TM gap above band 1 of a centred rectangular photonic crystal of round rods, with plane group c2mm

Light in the plane of an infinite crystal obeys −∇²E = (2πν)² εE, for the field perpendicular to the plane, where ν is 1 over the vacuum wavelength. The cell is spanned by perpendicular vectors of lengths 1 and 1.5, with the extra translation (1/2, 1/2). With centres in fractional coordinates, ε = 12 in a disc of radius 0.16 centred at (0, 0); ε = 12 in discs of radius 0.08 centred at (1/4, 1/4) and (1/4, 3/4); and ε = 1 elsewhere. Bound max ν₁(k) and min ν₂(k) over the Brillouin zone.

Bounds, including that on |k|, are rounded outwards (lower ones down, upper ones up). So are the percentages that bound gap/midgap, which come from the printed bounds on ν.

Wave vectors are listed in the reciprocal basis, so exp(2πi G·r) is periodic for integers G = (h, j) with h + j even, and |G|² = h² + (4/9)j². The discs fill f = 2×π×0.16²/1.5 ≈ 0.1072 and 4×π×0.08²/1.5 ≈ 0.05362 of the cell. So ε has mean 2.769 and Fourier coefficients 11 × Σ f F S, where F = 2J₁(x)/x at x = 2π|G| × radius, and S is the mean of exp(−2πi G·r) over the centres. These are the first few, with each entry calculated from unrounded values:

G | G² | x | F | S | coefficient
(1, 1) | 13/9 | 1.21, 0.60 | 0.828, 0.955 | 1, 0 | 0.977
(0, 2) | 16/9 | 1.34, 0.67 | 0.792, 0.945 | 1, −1 | 0.376
(2, 0) | 4 | 2.01, 1.01 | 0.573, 0.879 | 1, −1 | 0.158
(1, 3) | 5 | 2.25, 1.12 | 0.488, 0.850 | 1, 0 | 0.576
(2, 2) | 52/9 | 2.42, 1.21 | 0.428, 0.828 | 1, 1 | 0.993
(0, 4) | 64/9 | 2.68, 1.34 | 0.334, 0.792 | 1, 1 | 0.861
(3, 1) | 85/9 | 3.09, 1.54 | 0.197, 0.730 | 1, 0 | 0.233

Write [g] for a function's matrix in the kept plane waves. Ritz's method, with [ε], gives upper bounds. By Cauchy–Schwarz, multiplication by a positive g is at least the operator that is [1/g]⁻¹ on those waves and 0 on the rest. Apply that to g = c − ε, with a constant c > 12. The omitted waves then decouple and see ε = c. So replacing [ε] by c − [1/g]⁻¹ gives lower bounds, so long as each omitted wave has |k + G|² ≥ cν².

For example, at k = (1/2, 1/2) keep the two waves with |k + G|² = 13/36, the next having 1.25. The better standing wave puts 0.1608 + 0.0888 of its square in the discs, so ν₁² ≤ (13/36)/(0.2496×12 + 0.7504×1), or ν₁ ≤ 0.311. For ν = 0.248, c ≈ 20.32, and the replacement's larger eigenvalue is c − 1/(0.2496×0.12019 + 0.7504×0.051760) ≈ 5.794, at most |k|²/ν² ≈ 5.871. So ν₁ ≥ 0.248 there.

Symmetry and time reversal leave 1/4 of the zone, a quadrilateral with corners Γ = (0, 0), (0, 1), (13/18, 0) and (5/18, 1). There |k| ≤ 0.723, so c = (least omitted |G| − 0.723)²/0.55², rounded down, serves up to ν = 0.55. Where a coarse search puts the edges:

waves | next G² | c | ν₁ at (5/24, 1) | ν₂ at (0, 1) | time
17 | 64/9 | 12.4 | [0.254, 0.325] | [0.272, 0.420] | 6 ms
43 | 20 | 46.4 | [0.3175, 0.3216] | [0.400, 0.411] | 11 ms
133 | 541/9 | 163 | [0.32073, 0.32133] | [0.4079, 0.4093] | 47 ms
347 | 149 | 435 | [0.32115, 0.32128] | [0.40883, 0.40914] | 0.4 s

With 347 waves, the symmetry points and corners have:

k | vacuum ν² | ν₁ | ν₂
Γ | 0, 13/9 (×4) | [0.000, 0.001] | [0.513, 0.515]
(1/2, 1/2) | 13/36 (×2) | [0.288, 0.290] | [0.416, 0.417]
(0, 1) | 4/9 (×2) | [0.319, 0.320] | [0.408, 0.410]
(13/18, 0) | 0.52 (×3) | [0.319, 0.320] | [0.438, 0.439]

The quadratic form is convex in k. So on a triangle, the top Ritz value in the centre's lowest state is greatest at a corner, and bounds ν₁ from above. Five triangles give ν₁ ≤ 0.3850:

corners | its ν there
Γ, (0, 1), (5/18, 1) | 0.1156, 0.3583, 0.3850
Γ, (13/36, 0), (1/2, 1/2) | 0.0498, 0.2089, 0.3424
Γ, (1/2, 1/2), (5/36, 1/2) | 0.0487, 0.3427, 0.2092
(5/36, 1/2), (1/2, 1/2), (5/18, 1) | 0.2439, 0.3038, 0.3542
(13/36, 0), (13/18, 0), (1/2, 1/2) | 0.2414, 0.3507, 0.3049

For ν₂, take the lower-bound form, replace it by its tangent in k at the centre, and add a large penalty, of rank one, on its own lowest state there. The least eigenvalue is then at most ν₂², and concave in k, so it's least at a corner. Five triangles give ν₂ ≥ 0.3611:

corners | its ν there
Γ, (0, 1), (5/18, 1) | 0.4456, 0.3611, 0.3724
Γ, (1/4, 1/4), (5/36, 1/2) | 0.5041, 0.4783, 0.4607
Γ, (13/18, 0), (1/2, 1/2) | 0.4587, 0.3935, 0.3648
(5/36, 1/2), (1/2, 1/2), (5/18, 1) | 0.4428, 0.3827, 0.3987
(1/4, 1/4), (1/2, 1/2), (5/36, 1/2) | 0.4767, 0.3712, 0.4604

Now bisect the worst cell repeatedly, each half keeping its parent's bound if that is better.

triangles | max ν₁ ≤ | min ν₂ ≥ | gap/midgap ≥ | time
2 + 2 | 0.3930 | 0.3193 | not proved | 0.2 s
5 + 5 | 0.3850 | 0.3611 | not proved | 0.6 s
20 + 20 | 0.3331 | 0.3930 | 16.4% | 2.6 s
80 + 80 | 0.3215 | 0.4088 | 23.9% | 11 s
240 + 80 | 0.3213 | 0.4088 | 23.9% | 15 s

So 0.3213 < ν < 0.4088 has no TM mode. Conversely ν₁ ≥ 0.32115 at (5/24, 1) and ν₂ ≤ 0.40914 at (0, 1), which encloses both edges and limits the ratio to 24.1%. Before rounding, the cutoff's uncertainty in those two levels makes up 96% of the enclosures' combined width. Those two Ritz states hold 91% and 72% of their electric energy where ε = 12.

TE modes fill this gap: band 1 runs from 0 at Γ to above 0.549 at (13/18, 0).

With 149 waves and other sizes:

radius | max ν₁ | min ν₂
0.145, 0.065 | [0.339, 0.342] | [0.455, 0.458]
0.155, 0.075 | [0.326, 0.329] | [0.422, 0.425]
0.165, 0.085 | [0.314, 0.317] | [0.393, 0.396]
0.175, 0.095 | [0.303, 0.306] | [0.367, 0.370]

Raising ε anywhere lowers every frequency, so 0.342 < ν < 0.367 stays free of TM modes even if each radius errs independently by up to 0.015.